Moment hierarchy for the transverse-field Ising ferromagnet on the trillium lattice, h = 4

Spins 1/2 with Pauli matrices X, Y, Z sit on the infinite trillium lattice (a chiral cubic net with three triangles at each site). Its 3D cell has four sites (A1 to A4), and A2(0,0,−1) is A2 shifted by (0,0,−1) cells. Each cell's twelve bonds are equivalent, with J = −1: A1–A2, A1–A2(0,0,−1), A1–A3, A1–A3(0,1,0), A1–A4, A1–A4(1,0,0), A2–A3, A2–A3(1,0,0), A2–A4(1,0,1), A2–A4(1,−1,1), A3–A4(0,−1,0), A3–A4(0,−1,1).
H = Σ J ZᵢZⱼ − h Σ Xᵢ counts each bond once, with h = 4. Bound the ground-state energy per site, e.

Bounds and proved ranges are rounded outwards (lower ends down, upper ends up). Gaps and percentages come from the printed numbers.

Let z be the mean of ⟨ZZ⟩ over the bonds and x that of ⟨X⟩ over the sites. Then e = −3z − 4x. Squares give a first bound. Products are symmetrized, so that anticommuting strings cancel, and a string outside H is bounded by ±1.
Call A1 site 0 and A2, A3, A4, A2(0,0,−1), A3(0,1,0), A4(1,0,0) sites 1 to 6, with T₁ = Z₀Z₁+Z₀Z₂+Z₀Z₃+Z₀Z₄+Z₀Z₅+Z₀Z₆ and T₂ = X₀. For V = −1.26 + 0.13 T₁ + T₂,
  0 ≤ V² = 1.5876 − 0.3276 T₁ − 2.52 T₂ + 0.0169 T₁² + 0.26 T₁T₂ + T₂².
On average T₁ = 6z, T₂ = x, T₁² ≤ 30 + 6z, T₁T₂ = 0 and T₂² = 1, so −1.8642 z − 2.52 x ≥ −3.0946.
Multiplying by 100/63 gives e ≥ −4.91207 + R, with the remainder R = −0.04096 z (rounded away from zero). Since z ≤ 1, R ≥ −0.04096. So e ≥ −4.9531.

Any state bounds e from above. These repeat a unit along the given cell vectors, perhaps with commuting or disjoint gates on top, so that interval arithmetic can evaluate them on the infinite lattice.
optimized unit | repeated by | e ≤
four unentangled spins | (1,0,0) (0,1,0) (0,0,1) | −4.3333
four spins with 12 commuting gates exp(−iθSᶻSᶻ), one a bond, in local axes | (1,0,0) (0,1,0) (0,0,1) | −4.3650
one 16-site cluster | (1,1,−1) (1,0,1) (1,−1,−1) | −4.3507
one 16-site cluster joined by four 4-site gates | (1,0,1) (1,0,−1) (0,2,0) | −4.3616

The matrix ⟨P†Q⟩ over any list of operators is positive semidefinite in every state. A ground state averaged over symmetries keeps its energy, so entries can be equated under translations and 24 point operations, and many vanish or coincide by spin symmetries and time reversal. Optimizing over the remaining entries, or moments, is a semidefinite program, whose dual certificate is verified in interval arithmetic. The list is centred on A1, with 1 included, and reach is the sum of an operator's sites' distances from the centre, in bonds. For example, with A1, A2, A3, A4 as sites 0 to 3, the matrix's real part includes
P \ Q | Z₀ | Z₁ | Z₂ | Z₃ | iY₀
Z₀ | 1 | z | z | z | x
Z₁ | z | 1 | z | ⟨Z₁Z₃⟩ | 0
Z₂ | z | z | 1 | ⟨Z₂Z₃⟩ | 0
Z₃ | z | ⟨Z₁Z₃⟩ | ⟨Z₂Z₃⟩ | 1 | 0
iY₀ | x | 0 | 0 | 0 | 1

rung | operators added (how many) | moments | e ≥ | relative gap to −4.3650 | uncertified z, x | seconds
1 | X, Y, Z to reach 1 (21); H's own bond strings to reach 1 (6) | 18 | −4.5248 | 3.7% | 0.52, 0.74 | <0.1
2 | X, Y, Z to reach 3 (237); H's own bond strings to reach 5 (126) | 542 | −4.4130 | 1.1% | 0.53, 0.71 | 2
3 | other Pauli strings on bonds to reach 2 (72) | 1115 | −4.3846 | 0.45% | 0.51, 0.71 | 3
4 | X, Y, Z to reach 4 (495); H's own bond strings to reach 6 (168); other Pauli strings on bonds to reach 3 (264) | 3147 | −4.3758 | 0.25% | 0.51, 0.71 | 40

Starting from rung 3's −4.3846, each group of operators is either dropped or extended by one shell, and the extensions' gains were used to choose rung 4:
operators | e ≥ if dropped | next reach (how many) | moments | e ≥ if extended
X, Y, Z | −4.4654 | 4 (495) | 1724 | −4.3814
H's own bond strings | −4.3850 | 6 (168) | 1301 | −4.3845
other Pauli strings on bonds | −4.4130 | 3 (264) | 2179 | −4.3782
Dropping X, Y, Z costs most, 0.0808 or 412% of that rung's gap. Of the extensions that were run, that of other Pauli strings on bonds gains most, 0.0064 or 33% of that rung's gap.

Rung 4 raises the −4.9531 worked out above to −4.3758, with a separate certificate that isn't printed. So −4.3758 ≤ e ≤ −4.3650, which is 0.0317 to 0.0425 below the unentangled state's −4.3333. Quantum Monte Carlo on 864 sites at temperature 1/10 gives an uncertified −4.3687 ± 0.0013. Minimizing and maximizing a mean under rung 3 and e ≤ −4.3650 bounds it too.
symmetry-averaged mean | rung 4, uncertified | best trial state | proved range
z | 0.513 | 0.522 | 0.390 to 0.622
x | 0.709 | 0.700 | 0.625 to 0.799
ZZ on A1–A2(−1,0,0) (2 steps) | 0.483 | not run | 0.336 to 0.604
ZZ on A1–A1(1,0,0) (2 steps) | 0.482 | not run | 0.334 to 0.605
ZZ on A1–A2(1,0,0) (3 steps) | 0.478 | not run | 0.324 to 0.602
ZZ on A1–A1(1,1,0) (3 steps) | 0.477 | not run | 0.320 to 0.603
ZZ on A1–A2(−1,0,1) (4 steps) | 0.476 | not run | not run

At other values of h, rung 3 and a state with commuting gates, its repeating unit and angles chosen afresh for each row, give these bounds, beside the rung's uncertified means:
h | e ≥ | e ≤ | relative gap | z | x | ZZ on A1–A2(−1,0,0)
1 | −3.0837 | −3.0834 | 0.0097% | 0.97 | 0.17 | 0.97
2 | −3.3377 | −3.3352 | 0.075% | 0.89 | 0.34 | 0.88
3 | −3.7684 | −3.7596 | 0.23% | 0.73 | 0.52 | 0.72
5 | −5.1925 | −5.1666 | 0.50% | 0.23 | 0.90 | 0.16
6 | −6.1417 | −6.1321 | 0.16% | 0.11 | 0.97 | 0.03
8 | −8.1014 | −8.0983 | 0.038% | 0.07 | 0.99 | 0.01